Relaxation rate of a birth–death process with self-repressed production

A count n = 0, 1, 2, … rises by one at rate b(n) = 40/(n + 1) (self-repressed production) and falls by one at rate d(n) = 0.5n + 0.5n(n − 1) (decay + pairwise competition). Bound the generator's gap Δ, with no cut-off on n.

Bounds are rounded outwards (lower ones down, upper ones up), and the constant B in Hardy's inequality is rounded up. Percentages come from the printed bounds.

For any observable f, the differences f(n+1) − f(n) decay under a tridiagonal matrix whose row n is −d(n), a(n) = b(n) + d(n+1), −b(n+1). Constants drop out, so its lowest level is Δ. A positive trial vector with successive ratios v(n) gives Chen's Barta-type bound Δ ≥ inf κ(n), κ = a(n) − d(n)/v(n−1) − b(n+1)v(n).
With v = 1, κ = (2n³ + 7n² + 7n + 82)/[2(n + 1)(n + 2)], and runs 20.5, 49/6, 35/6, 5.5, 35/6, 271/42, …. Its least value is at n = 3, so Δ ≥ 11/2.

From π(n+1)/π(n) = b(n)/d(n+1), the equilibrium π runs 0.00011, 0.0089, 0.089, 0.263, 0.329, 0.211, 0.078, 0.018, 0.0028, …, with median 4. Hardy's inequality gives Δ ≥ 1/(4B), where B is the largest product of a tail's probability and the resistance Σ1/(πb) between it and the median. From the unrounded π, the largest on each side are 0.361 × 0.380 for n ≤ 3 and 0.310 × 0.380 for n ≥ 5. So Δ ≥ 1/(4 × 0.138) ≥ 1.81.

To force κ ≥ x, take p(n) = b(n+1)v(n) from the pivots p(n) = a(n) − x − b(n)d(n)/p(n−1):
n | b | d | a | p at x = 5.9, rounded down | at 6, up
0 | 40 | 0 | 40.5 | 34.6 | 34.5
1 | 20 | 0.5 | 22 | 15.8 | 15.8
2 | 40/3 | 2 | 107/6 | 10.2 | 10.2
3 | 10 | 4.5 | 18 | 7.68 | 7.59
4 | 8 | 8 | 20.5 | 6.26 | 6.07
5 | 20/3 | 12.5 | 74/3 | 5.45 | 4.94
6 | 40/7 | 18 | 423/14 | 5.44 | 3.4
7 | 5 | 24.5 | 37 | – | −5.02
As p(6) ≥ b(7), continue with v = 1. Then κ(7 + j) − 5.9 ≥ (5j³ + 93j² + 496j + 776)/[5(j + 8)(j + 9)] ≥ 0, so Δ ≥ 5.9. The pivot −5.02 shows that a finite block has a level at or below 6, so Δ ≤ 6.

The same two tests, with x optimized:
pivots kept | tail v | Δ ≥ | Δ ≤ | width over the best upper bound | seconds
2 | 1 | 5.49 | 21.5 | 269% | 0.08
3 | 1 | 5.49 | 14.3 | 148% | 0.09
5 | 1 | 5.75 | 7.63 | 32% | 0.07
6 | 1 | 5.871 | 6.51 | 11% | 0.07
8 | 1 | 5.9460 | 5.970 | 0.40% | 0.07
9 | 1 | 5.94848 | 5.9511 | 0.044% | 0.08
11 | 1 | 5.94875 | 5.94877 | <0.001% | 0.08

So 5.94875 ≤ Δ ≤ 5.94877, a width of under 0.001% of the upper bound. Hardy reaches 30% of that bound, and v = 1 reaches 92%. The test function n has ⟨b⟩/Var n ≈ 8.59/1.44, about 1.00 times that bound (uncertified).